Ising model on the stacked triangular lattice, with J₁, J₂, J₃′, J₄ and J₅

The infinite stacked triangular lattice consists of the integer points (x, y, z), with metric R² = x² + xy + y² + 2z². Each site has a spin σ = ±1, and H = Σ J σᵢσⱼ, counting each pair once, with couplings labelled by symmetry class.

class | R² | example | pairs per site
1 | 1 | (0,0,0) to (1,0,0) | 3
2 | 2 | (0,0,0) to (0,0,1) | 1
3′ | 3 | (0,0,0) to (1,1,0), Δz = 0 | 3
4 | 4 | (0,0,0) to (2,0,0) | 3
5 | 5 | (0,0,0) to (1,1,1) | 6

Bound the ground-state energy per site, E₀, for (J₁, J₂, J₃′, J₄, J₅) = (8, 5, 5, 4, 1), (3, −2, 2, 2, 1), (5, −1, 1, 1, 1), (−4, 3, 4, 4, 4) and (8, 1, 6, 5, −4).

With spatial averages C = ⟨σᵢσⱼ⟩, the energy per site is E = 3J₁C₁ + J₂C₂ + 3J₃′C₃′ + 3J₄C₄ + 6J₅C₅. An inequality that holds in every state of a small cluster can be averaged over all the cluster's symmetry images. That makes it a linear constraint on these moments in any configuration, periodic or not. Below, a, b, c, … are the values on a cluster's sites, in order, and brackets give the classes of their pairs. Each step adds a constraint that the last optimum violates, and minimizes E again. The steps were picked from a wider search, with the final certificate known.

For (8, 5, 5, 4, 1), E = 24C₁ + 5C₂ + 15C₃′ + 12C₄ + 6C₅. Term by term, E ≥ −62 at the moments (C₁, C₂, C₃′, C₄, C₅) = (−1, −1, −1, −1, −1).
On the equilateral triangle a (0,0,0), b (1,0,0), c (0,1,0) [all pairs in class 1], ⟨(a+b+c)²⟩ = 3 + 6C₁ ≥ 1, as the sum is odd, so L₁ = 1 + 3C₁ ≥ 0. It was −2 at the last optimum; now linear programming gives E ≥ −46 at (−1/3, −1, −1, −1, −1).
On the equilateral triangle a (2,0,0), b (0,1,0), c (1,2,0) [all pairs in class 3′], (a+b+c)² ≥ 1 gives L₂ = 1 + 3C₃′ ≥ 0. It was −2; now E ≥ −36 at (−1/3, −1, −1/3, −1, −1).
On (0,0,0), (2,0,0), (0,2,0) [all pairs in class 4], (a+b+c)² ≥ 1 gives L₃ = 1 + 3C₄ ≥ 0. It was −2; now E ≥ −28 at (−1/3, −1, −1/3, −1/3, −1).
On (0,0,0), (1,1,0), (0,0,1) [ac in class 2; ab in 3′; bc in 5], (a+b+c)² ≥ 1 gives L₄ = 1 + C₂ + C₃′ + C₅ ≥ 0. It was −4/3; now E ≥ −64/3 at (−1/3, 1/3, −1/3, −1/3, −1).
On (0,1,0), (1,2,0), (2,0,1) [ab in 3′; ac, bc in 5], (a+b+c)² ≥ 1 gives L₅ = 1 + C₃′ + 2C₅ ≥ 0. It was −4/3; now E ≥ −62/3 at (−1/3, −1/3, −1/3, −1/3, −1/3).
On a (0,0,0), b (1,0,0), c (2,0,0), d (0,1,0), e (0,2,0) [ab, ad, bc, bd, de in 1; be, cd in 3′; ac, ae, ce in 4], ⟨(a+b+c+d+e)²⟩ = 5 + 10C₁ + 4C₃′ + 6C₄ ≥ 1, so L₆ = 2 + 5C₁ + 2C₃′ + 3C₄ ≥ 0. It was −4/3; now E ≥ −46/3 at (−1/3, −1/3, −1/3, 1/9, −1/3).
On a (2,−1,0), b (0,0,0), c (1,1,0), d (0,0,1), e (1,1,1) [bd, ce in 2; ab, ac, bc, de in 3′; ad, ae, be, cd in 5], ⟨(a+b+c+d+e)²⟩ = 5 + 4C₂ + 8C₃′ + 8C₅ ≥ 1, so L₇ = 1 + C₂ + 2C₃′ + 2C₅ ≥ 0. It was −2/3; now E ≥ −44/3 at (−1/3, −1, −1/3, 1/9, 1/3).
On a (0,0,0), b (1,0,0), c (2,0,0), d (0,1,0), e (1,1,0) [ab, ad, bc, bd, be, ce, de in 1; ae, cd in 3′; ac in 4], ⟨(a+b+c+d+e)²⟩ = 5 + 14C₁ + 4C₃′ + 2C₄ ≥ 1, so L₈ = 2 + 7C₁ + 2C₃′ + C₄ ≥ 0. It was −8/9; now E ≥ −14 at (−1/3, −1, 1/3, −1/3, −1/3).
The certificate is E + 14 = (15/4)L₆ + 3L₇ + (3/4)L₈ + 2(1 + C₂), in which no term is negative. From above, a search of periodic cells suggests σ = −1 only where 2x + y + 2z ≡ 0, 1 mod 4 (4-site cell). Per cell 8 of 12, 4 of 4, 4 of 12, 8 of 12 and 16 of 24 pairs are antiparallel, which matches the optimum, so E₀ = −14.
Relative to the ordering energy (a uniformly random configuration’s energy minus this one’s), 14, the gap went 343%, 229%, 157%, 100%, 52%, 48%, 9.5%, 4.8%, 0, and dropping one constraint reopens it to 10% (L₆), 4.8% (L₇) or 4.8% (L₈). For general couplings the multipliers are J₁ − 4J₃′ + J₄ + 8J₅ on L₁, (6J₄ + 6J₅ − 3J₃′)/4 on L₆, 3J₅ on L₇, (9J₃′ − 6J₄ − 18J₅)/4 on L₈ and J₂ − 3J₅ on (1 + C₂). Varying J₅ alone, the proof holds for 1 ≤ J₅ ≤ 7/6.

For (3, −2, 2, 2, 1), E = 9C₁ − 2C₂ + 6C₃′ + 6C₄ + 6C₅. With L₁ to L₈, E ≥ −9 at (−1/3, 1, 1/3, −1/3, −2/3).
On the sites of L₄, (b+c−a)² ≥ 1 gives L₉ = 1 − C₂ − C₃′ + C₅ ≥ 0. It was −1; now E ≥ −43/5 at (−1/15, 1, −1/3, −1/3, −1/3).
On a (1,−1,0), b (0,0,0), c (2,0,0), d (0,1,0), e (1,1,0) [ab, bd, ce, de in 1; ac, ad, be, cd in 3′; ae, bc in 4], ⟨(a+b+c+d+e)²⟩ = 5 + 8C₁ + 8C₃′ + 4C₄ ≥ 1, so L₁₀ = 1 + 2C₁ + 2C₃′ + C₄ ≥ 0. It was −2/15; now E ≥ −25/3 at (−1/9, 5/6, −2/9, −1/3, −7/18).
On the centred hexagon a (1,0,0), b (2,0,0), c (0,1,0), d (1,1,0), e (2,1,0), f (0,2,0), g (1,2,0) [ab, ac, ad, bd, be, cd, cf, de, df, dg, eg, fg in 1; ae, af, bc, bg, cg, ef in 3′; ag, bf, ce in 4], ⟨(a+b+c+d+e+f+g)²⟩ = 7 + 24C₁ + 12C₃′ + 6C₄ ≥ 1, so L₁₁ = 1 + 4C₁ + 2C₃′ + C₄ ≥ 0. It was −2/9; now E ≥ −8 at (0, 1, −1/3, −1/3, −1/3).
The certificate is E + 8 = (5/4)L₃ + (5/2)L₅ + L₉ + (9/4)L₁₁ + (1 − C₂). Take σ = −1 only where 2x − y ≡ 0, 1, 2, 3 mod 8 (8-site cell). Per cell 12 of 24, 0 of 8, 16 of 24, 16 of 24 and 32 of 48 pairs are antiparallel, which matches the optimum, so E₀ = −8.
Relative to the ordering energy, 8, the gap went 13%, 7.5%, 4.2%, 0, and dropping one constraint reopens it to 13% (L₃), 11% (L₅), 13% (L₉) or 4.2% (L₁₁). The simpler choice of σ = −1 only where y ≡ 0, 1 mod 4 (4-site cell) has moments (1/3, 1, −1/3, −1/3, −1/3), so the certificate's nonzero term is L₁₁ = 4/3, and it lies (9/4)·(4/3) = 3 above the lower bound.

For (5, −1, 1, 1, 1), E = 15C₁ − C₂ + 3C₃′ + 3C₄ + 6C₅. With L₁ to L₁₁, E ≥ −9 at (−1/3, 0, 1/3, −1/3, −2/3).
On a (1,−1,0), b (2,−1,0), c (0,0,0), d (1,0,0), e (2,0,0), f (0,1,0), g (1,1,0), k (2,1,0), l (0,2,0), m (1,0,1), add these lines, whose means follow the arrows:
  6(gk + gl) + 5(eg + fg) + 4(ad + bd + cd + de + df + dg) + 3(ek + fl) + 2(ab + ac + be + cf) → 60C₁
  −4dm → −4C₂
  6kl + 2(ae + af + bc + bg + cg + ef) → 18C₃′
  3(el + fk) + 2(ag + bf + ce) → 12C₄
  6(km + lm) → 12C₅
  4gm + em + fm − 2(am + bm + cm) → 0, in a further class 3, with R² = 3
Over 2¹⁰ states the least sum is −22, so L₁₂ = 11 + 30C₁ − 2C₂ + 9C₃′ + 6C₄ + 6C₅ ≥ 0. It was −2; now E ≥ −26/3 at (−1/3, −1/3, 5/9, −1/3, −7/9).
The certificate is E + 26/3 = (10/3)L₁ + (2/3)L₃ + (13/6)L₅ + (2/3)L₉ + (1/6)L₁₂. Take σ = −1 only at (0,0,0), (2,0,0), (0,1,0), (0,0,1), (1,0,1), (0,2,1), with periods (1,1,0), (0,0,2), (3,−3,0) (12-site cell). Per cell 24 of 36, 8 of 12, 8 of 36, 24 of 36 and 64 of 72 pairs are antiparallel, which matches the optimum, so E₀ = −26/3.
Relative to the ordering energy, 26/3, the gap went 3.8%, 0, and dropping one constraint reopens it to 15% (L₁), 7.7% (L₃), 3.4% (L₅), 15% (L₉) or 3.8% (L₁₂). For general couplings the multipliers are (3J₁ + 5J₂ − 10J₃′ + 10J₅)/3 on L₁, (J₂ − 2J₃′ + 3J₄ + 2J₅)/3 on L₃, (5J₂ − 4J₃′ + 22J₅)/6 on L₅, (2J₅ − 2J₂ − 2J₃′)/3 on L₉ and (2J₃′ − J₂ − 2J₅)/6 on L₁₂. Varying J₂ alone, the proof holds for −3 ≤ J₂ ≤ 0. Below −3 the structure is beaten by σ = −1 only where y ≡ 0 mod 2 (2-site cell), with moments (−1/3, 1, −1/3, 1, −1/3). Above 0 it is beaten by σ = −1 only where 2x − 2y + 3z ≡ 0, 1, 2 mod 6 (6-site cell), with moments (−1/3, −1, 1, −1/3, −1).

For (−4, 3, 4, 4, 4), E = −12C₁ + 3C₂ + 12C₃′ + 12C₄ + 24C₅. With L₁ to L₁₂, E ≥ −31 at (1, −1, 1, −1/3, −1).
On (0,0,0), (1,0,0), (2,0,0) [ab, bc in 1; ac in 4], (a−b+c)² ≥ 1 gives L₁₃ = 1 − 2C₁ + C₄ ≥ 0. It was −4/3; now E ≥ −23 at (1/3, −1, 1, −1/3, −1).
On (0,0,0), (2,0,0), (0,1,0) [ac in 1; bc in 3′; ab in 4], (a+b−c)² ≥ 1 gives L₁₄ = 1 − C₁ − C₃′ + C₄ ≥ 0. It was −2/3; now E ≥ −21 at (1/3, −1/3, 1/3, −1/3, −2/3).
On a (−1,0,0), b (0,0,0), c (1,0,0), d (0,−1,1), e (0,1,1) [ab, bc in 1; ad, bd, be, ce in 3; ac, de in 4; ae, cd in 5], ⟨(a−b+c+d+e)²⟩ = 5 − 4C₁ + 4C₄ + 4C₅ ≥ 1, so L₁₅ = 1 − C₁ + C₄ + C₅ ≥ 0. It was −1/3; now E ≥ −19 at (1/3, 1/3, −1/3, −1/3, −1/3).
On a (1,0,0), b (2,0,0), c (0,1,0), d (1,1,0), e (2,1,0), f (0,2,0), g (1,2,0), k (1,0,1), l (2,0,1), m (0,1,1), o (2,1,1), p (0,2,1), r (1,2,1), add:
  ab + ac + be + cf + eg + fg − 3(ad + bd + cd + de + df + dg) → −12C₁
  ak + bl + cm + eo + fp + gr → 6C₂
  2(ae + af + bc + bg + cg + ef) + ko + kp + lm + lr + mr + op → 18C₃′
  2(ag + bf + ce) + kr + lp + mo → 9C₄
  2(ao + ap + bm + br + cl + cr + ek + ep + fk + fo + gl + gm) → 24C₅
  al + am + bk + bo + ck + cp + el + er + fm + fr + go + gp − 2(dk + dl + dm + do + dp + dr) → 0, in class 3
Over 2¹³ states the least sum is −15, so L₁₆ = 5 − 4C₁ + 2C₂ + 6C₃′ + 3C₄ + 8C₅ ≥ 0. It was −4/3; now E ≥ −17 at (1/3, 1, −1/3, −1/3, −1/3).
The certificate is E + 17 = (1/2)L₃ + 3L₅ + 6L₁₅ + (3/2)L₁₆. Take σ = −1 only where y ≡ 0, 1 mod 4 (4-site cell). Per cell 4 of 12, 0 of 4, 8 of 12, 8 of 12 and 16 of 24 pairs are antiparallel, which matches the optimum, so E₀ = −17.
Relative to the ordering energy, 17, the gap went 82%, 35%, 24%, 12%, 0, and dropping one constraint reopens it to 2.2% (L₃), 3.9% (L₅), 7.8% (L₁₅) or 12% (L₁₆). The simpler choice of σ = −1 only where z ≡ 0 mod 2 (2-site cell) has moments (1, −1, 1, 1, −1), so the certificate's nonzero term is L₃ = 4, and it lies (1/2)·4 = 2 above the lower bound.

For (8, 1, 6, 5, −4), E = 24C₁ + C₂ + 18C₃′ + 15C₄ − 24C₅. With L₁ to L₁₆, E ≥ −36 at (0, −1, −1/3, −1/3, 1).
On the sites of L₅, (a+b−c)² ≥ 1 gives L₁₇ = 1 + C₃′ − 2C₅ ≥ 0. It was −4/3; now E ≥ −24 at (−1/3, −1, 1/3, −1/3, 2/3).
On the sites of L₄, (a−b+c)² ≥ 1 gives L₁₈ = 1 + C₂ − C₃′ − C₅ ≥ 0. It was −1; now E ≥ −23 at (−1/3, 0, 1/3, −1/3, 2/3).
On a (0,0,0), b (1,0,0), c (2,0,0), d (0,1,0), e (1,1,0), f (2,1,0), g (0,2,0), k (1,2,0), l (0,0,1), m (1,0,1), o (2,0,1), p (0,1,1), r (1,1,1), s (2,1,1), t (0,2,1), u (1,2,1), add:
  3(bd + fk + mp + su) + 2(bc + be + de + dg + ef + ek + mo + mr + pr + pt + rs + ru) + ab + ad + ce + cf + eg + gk + lm + lp + or + os + rt + tu → 48C₁
  2er → 2C₂
  2(bf + bg + cd + dk + ms + mt + op + pu) + ae + ck + fg + lr + ou + st → 22C₃′
  3(cg + ot) + 2(bk + df + mu + ps) + ac + ag + lo + lt → 18C₄
  ar + el − (bs + bt + cp + do + du + fm + gm + kp) − 2(cu + ft + gs + ko) → −14C₅
  am + ap + bl + br + dl + dr + em + ep + es + eu + fr + kr − (bo + cm + dt + gp) − 2(cs + fo + gu + kt) → 0, in class 3
  ao + at + cl + gl − (bu + ds + fp + km) → 0, in a further class 6, with R² = 6
Over 2¹⁶ states the least sum is −20, so L₁₉ = 10 + 24C₁ + C₂ + 11C₃′ + 9C₄ − 7C₅ ≥ 0. It was −2; now E ≥ −64/3 at (−1/3, 1/3, 5/9, −1/3, 7/9).
The certificate is E + 64/3 = (4/3)L₁ + (5/2)L₃ + 9L₁₇ + (1/6)L₁₈ + (5/6)L₁₉. Take σ = −1 only where x − y + 3z ≡ 0, 1, 3 mod 6 (6-site cell). Per cell 12 of 18, 2 of 6, 4 of 18, 12 of 18 and 4 of 36 pairs are antiparallel, which matches the optimum, so E₀ = −64/3.
Relative to the ordering energy, 64/3, the gap went 69%, 13%, 7.8%, 0, and dropping one constraint reopens it to 3.1% (L₁), 9.8% (L₃), 47% (L₁₇), 1.3% (L₁₈) or 7.8% (L₁₉). As C₅ = 7/9 − (4/9)L₁ − (1/6)L₃ − (2/3)L₁₇ − (1/18)L₁₈ + (1/18)L₁₉, any configuration within ε of E₀ has 7/9 − (1/3)ε ≤ C₅ ≤ 7/9 + (1/15)ε.

The searches whose results were kept took 2 s.